A two-dimensional donor with Rashba coupling, in a Zeeman field

In effective atomic units, H = ½p² + 3(σ_xp_y − σ_yp_x) − 0.1σ_z − 1/r, with Pauli matrices σ. Enclose E, the lowest level with J_z = L_z + σ_z/2 = 1/2, in the 2D continuum.

Bounds, including intermediate ones, are rounded outwards (lower ones down, upper ones up), and each ε up to which W ≥ 0 is proved is rounded down. Gaps and percentages come from the printed numbers.

Without the attraction, H₀ has the lowest band ½p² − √((3p_y)² + (3p_x)² + 0.1²). At its minimum the spin makes an angle with the field whose cosine is 1/90, and the energy is E₀ = −3²/2 − 0.1²/18 ≈ −4.50056.

Absorbing the coupling into a matrix gauge field costs at most (9 + 9)/2, so the diamagnetic inequality gives E ≥ −2 − 9 − 0.1 = −11.1. Giving 0.195p² to the attraction puts its lowest level in this sector, n = 1/2, at −2/0.39. Then the band of H₀ − 0.195p² starts at −3²/1.22 − 0.61·0.1²/18 ≥ −7.378. Together, E ≥ −12.507. From above, the trial function e^(−λr) with n, m, spin = 1/2, 0, ↑ has ⟨H⟩ = 0.5λ² − 2λ − 0.1, and λ = 2 gives E ≤ −2.1.

To prove E ≥ ε, show that H − ε has no negative eigenvalue. For a share t of the kinetic energy, write H − ε = [t(p² + λ²)/2 − 1/r] + W. The bracket is diagonal in the Sturmians, which are Coulomb functions with the common exponent λ and ⟨1/r⟩ = 1. Its entries are tλn − 1, with n = radial nodes + |m| + ½, so only the first few are negative. If W ≥ 0, then W ≥ WP(PWP)⁻¹PW for any projector P (Aronszajn), and with P on a few Sturmians that leaves a finite matrix. For one function φ, with w = ⟨s, Wφ⟩ on each Sturmian s, the determinant changes sign, so that one negative eigenvalue is lifted, if ⟨φ, Wφ⟩ + Σw²/(tλn − 1) < 0. Sturmians left out of a table have w = 0.

Take t = 0.29, λ = 4.5 and ε = −9.3. Then the band of H₀ − 0.145p² starts at −3²/1.42 − 0.71·0.1²/18 ≥ −6.33843. That is at least ε + tλ²/2 = −6.36375, so W ≥ 0. For the single Sturmian φ with n, m, spin = 1/2, 0, ↑,
  Wφ = [1.5975/r − 0.825 + 3(σ_xp_y − σ_yp_x) − 0.1σ_z]φ.
The table has each operator's element between s and φ at λ = 1. By scaling, w is their sum with the weights −0.825/4.5 ≈ −0.18333, 3 and −0.1/4.5 ≈ −0.022222, plus 1.5975 for s = φ.
s (n, m, spin) | overlap | σ_xp_y − σ_yp_x | σ_z | w | tλn − 1 | w²/(tλn − 1)
1/2, 0, ↑ | 1/2 | 0 | 1/2 | 1.495 | −0.3475 | −6.432
3/2, 0, ↑ | −1/2 | 0 | −1/2 | 0.1028 | 0.9575 | 0.011
3/2, 1, ↓ | 0 | √2/2 | 0 | 2.121 | 0.9575 | 4.698
The last column and ⟨φ, Wφ⟩ = 1.495 add up to −0.23 < 0. That lifts the bracket's only negative entry, so E ≥ −9.3.

A mixture φ = Σ c·s does better, at t = 0.26, λ = 4 and ε = −8.34. Then the band of H₀ − 0.13p² starts at −3²/1.48 − 0.74·0.1²/18 ≥ −6.08150. That covers ε + tλ²/2 = −6.26. With ⟨X⟩ for ⟨s, Xφ⟩ at λ = 4,
  w = ⟨s, Wφ⟩ = 2.96·n·c + 0.34⟨1⟩ + 3⟨σ_xp_y − σ_yp_x⟩ − 0.1⟨σ_z⟩.
s (n, m, spin) | c | ⟨1⟩ | ⟨σ_xp_y − σ_yp_x⟩ | ⟨σ_z⟩ | w | tλn − 1 | w²/(tλn − 1)
1/2, 0, ↑ | 15 | 1.8750 | −4.2426 | 1.8750 | 9.922 | −0.48 | −205.1
3/2, 0, ↑ | 0 | −1.625 | 0 | −1.625 | −0.3900 | 0.56 | 0.27
3/2, 1, ↓ | −6 | −2.2500 | 11.314 | 2.2500 | 6.312 | 0.56 | 71.15
5/2, 0, ↑ | −1 | −0.62500 | 4.2426 | −0.62500 | 5.178 | 1.6 | 16.76
5/2, 1, ↓ | 0 | 1.299 | 0 | −1.299 | 0.5716 | 1.6 | 0.20
7/2, 0, ↑ | 0 | 0.3750 | 0 | 0.3750 | 0.09000 | 2.64 | 0.0031
7/2, 1, ↓ | 0 | 0 | −1.732 | 0 | −5.196 | 2.64 | 10.23
Here Σ cw = 105.8 and the last column sums to −106.5. Their total is negative, so E ≥ −8.34.

Now P takes all Sturmians with n ≤ N. The upper bound is Rayleigh–Ritz's in the same shells, with its own λ, and both are checked in interval arithmetic.
N | functions | λ | t | lower | upper | gap/binding | seconds, given λ
1/2 | 1 | 4.5 | 0.29 | −9.3 | −2.1 | 1.9 | 0.009
3/2 | 3 | 4 | 0.28 | −8.52 | −7.52 | 0.27 | 0.009
5/2 | 5 | 4 | 0.267 | −8.288 | −8.02 | 0.072 | 0.01
9/2 | 9 | 4 | 0.263 | −8.2128 | −8.1994 | 0.0036 | 0.01
13/2 | 13 | 4 | 0.262 | −8.20877 | −8.20812 | 1.8e-4 | 0.01
19/2 | 19 | 4 | 0.262 | −8.2085643 | −8.2085583 | 1.6e-6 | 0.01
27/2 | 27 | 4 | 0.26 | −8.208562269 | −8.208562256 | 3.5e-9 | 0.009
With E₀ = −8101/1800, the binding energy obeys 3.708006700 ≤ E₀ − E ≤ 3.708006714, and relative gaps use its lower end. The earlier lower bounds fall short of the best upper one by 78% (diamagnetic inequality), 116% (shared kinetic energy), 29% (one-function projection) and 3.5% (mixture).

Perturbation theory from −2 adds −0.1 at first order, and −9 (|m| = 1) at second order. Its total, −11.10, is below the best lower bound by 78% of the binding energy.

At N = 13/2 and λ = 4, a small t leaves more Sturmians with tλn < 1, and a large t makes W ≥ 0 fail sooner:
t | 1/(tλ) | W ≥ 0 is proved up to ε = | lower
0.03 | 8.33 | −4.880 | none found
0.07 | 3.57 | −5.400 | −8.2141
0.1 | 2.50 | −5.801 | −8.2113
0.262 | 0.954 | −8.194 | −8.20877
0.52 | 0.481 | −13.536 | −13.54

The best Ritz function's moments (uncertified), with the first trial's in brackets, are ⟨1/r⟩ ≈ 5.52 (4.00), ⟨r⟩ ≈ 0.336 (0.500), ⟨σ_xp_y − σ_yp_x⟩ ≈ −3.62 (0) and ⟨σ_z⟩ ≈ 0.219 (1.00). The weights of abs(m) = 0 and 1 are 0.6094 and 0.3906.

Other levels, bounded the same way:
sector | level | lower | upper | level − E ≥ | ≤
J_z = −1/2 | 1 | −8.1668 | −8.1667 | 0.0417 | 0.0419
J_z = 3/2 | 1 | −5.7663 | −5.7662 | 2.4422 | 2.4424
J_z = −3/2 | 1 | −5.7595 | −5.7594 | 2.4490 | 2.4492

The sector's lowest level of H + gσ_z is concave in g, and its slope is the mean ⟨σ_z⟩. So the chords between lower bounds at ±g and E ≤ −8.208562256 enclose that mean.
g | lower at g | lower at −g | mean ≥ | ≤
0.03 | −8.202040534 | −8.215172599 | 0.2173 | 0.2204
0.003 | −8.207906106 | −8.209219317 | 0.21871 | 0.21903
0.0003 | −8.208496612 | −8.208627933 | 0.21881 | 0.21893